Width of the third band of the optical superlattice 0.8 cos 2x + 1.5 cos 4x

An atom on the infinite line has H = −d²/dx² + V with V = 0.8 cos 2x + 1.5 cos 4x, of period π, in recoil units. Bound the width of band 3, counting the lowest as 1.

Bounds are rounded outwards (lower ones down, upper ones up). Percentages, and bounds on the width for this V, come from the printed numbers.

V is even, so by Floquet theory gap n lies between the levels aₙ and bₙ that grow out of cos nx and sin nx. Band 3 runs from max(a₂, b₂) to min(a₃, b₃), and bounding all four as below shows that these are a₂ and b₃. Subdividing the period proves V ≥ v = −1.56, against −2.3 from the amplitudes alone.

a₂ is the second level among 1, cos 2x, cos 4x, …, where
V × 1 = 0.8 cos 2x + 1.5 cos 4x
V cos 2x = 0.4 + 0.75 cos 2x + 0.4 cos 4x + 0.75 cos 6x
V cos 4x = 0.75 + 0.4 cos 2x + 0.4 cos 6x + 0.75 cos 8x
Twice the mean of f(H − E)g, for f and g up to cos 4x, is the matrix

  [−2E, 0.8, 1.5]
  [0.8, 4.75 − E, 0.4]
  [1.5, 0.4, 16 − E]

At E = 4.793 its pivots in Gaussian elimination (exact in sign) are −9.59, 0.0238 and −0.165. As two are negative, min–max gives a₂ < 4.793. On the omitted waves H − E ≥ q² + v − E, where q ≥ 6 is the wave number. So the Schur complement is at least the matrix minus Σ uuᵀ/(q² + v − E), with u each wave's column of couplings. For the lower bound take E = 4.774:

omitted | u | denominator
cos 6x | (0, 0.75, 0.4) | 36 − 1.56 − 4.774 = 29.666
cos 8x | (0, 0, 0.75) | 64 − 1.56 − 4.774 = 57.666

The entries that change are
(2, 2): −0.024 − 0.5625/29.666 ≈ −0.04296
(2, 3): 0.4 − 0.3/29.666 ≈ 0.38989
(3, 3): 11.226 − 0.16/29.666 − 0.5625/57.666 ≈ 11.21085

The pivots become −9.55, 0.0241 and 0.403. As only one is negative, a₂ ≥ 4.774.

b₃ is the second level among sin x, sin 3x, sin 5x, …, where
V sin x = −0.4 sin x − 0.35 sin 3x + 0.75 sin 5x
V sin 3x = −0.35 sin x + 0.4 sin 5x + 0.75 sin 7x
V sin 5x = 0.75 sin x + 0.4 sin 3x + 0.4 sin 7x + 0.75 sin 9x
Up to sin 5x the matrix is

  [0.6 − E, −0.35, 0.75]
  [−0.35, 9 − E, 0.4]
  [0.75, 0.4, 25 − E]

At E = 9.007 its pivots are −8.41, 0.00757 and −1.90. As two are negative, b₃ < 9.007. For the lower bound take E = 8.991:

omitted | u | denominator
sin 7x | (0, 0.75, 0.4) | 49 − 1.56 − 8.991 = 38.449
sin 9x | (0, 0, 0.75) | 81 − 1.56 − 8.991 = 70.449

The entries that change are
(2, 2): 0.009 − 0.5625/38.449 ≈ −0.00563
(2, 3): 0.4 − 0.3/38.449 ≈ 0.39220
(3, 3): 16.009 − 0.16/38.449 − 0.5625/70.449 ≈ 15.99685

The pivots become −8.39, 0.00897 and 1.54. As only one is negative, b₃ ≥ 8.991.

So 4.198 ≤ b₃ − a₂ ≤ 4.233. With other numbers of waves in each sector:

waves | a₂ | b₃ | uncertainty/width | time
2 | [4.770, 4.817] | [8.990, 9.015] | 1.7% | 3 ms
3 | [4.774, 4.793] | [8.991, 9.007] | 0.83% | 2 ms
4 | [4.775708, 4.775744] | [8.992407, 8.992418] | 0.0011% | 2 ms
5 | [4.7757095, 4.7757127] | [8.9924074, 8.9924093] | 0.00012% | 2 ms

The width therefore lies in [4.2166947, 4.2166998], about 84% of the free value 9 − 4. Against b₃ ≈ 8.992408 (from a more precise calculation), the upper bound from three waves, 9.006106, is 0.013698 too high and the lower one, 8.991858, is 0.000550 too low. Using the smallest denominator throughout would leave it 0.000554 too low. Aronszajn's projection of V − v on the same waves leaves it 0.000407 too low.

A band's Wannier function is centred on x = 0 if its two edges have the same parity, and on π/2 otherwise (Kohn, Zak). Certified with up to 24 waves, and rounded outwards:

band | bottom | top | centre
1 | a₀ ≥ −0.1299 | b₁ ≤ 0.5615 | π/2
2 | a₁ ≥ 1.2098 | b₂ ≤ 3.2209 | π/2
3 | a₂ ≥ 4.7757 | b₃ ≤ 8.9925 | π/2
4 | a₃ ≥ 9.1407 | b₄ ≤ 15.9922 | π/2
5 | a₄ ≥ 16.0662 | b₅ ≤ 25.0154 | π/2

Changing one amplitude:

amplitude of cos 4x | width of band 3
−1.5 | [4.27, 4.28]
0 | [4.94, 4.95]
0.75 | [4.56, 4.57]
1.5 | [4.21, 4.22]
3 | [3.63, 3.64]
4.5 | [3.17, 3.18]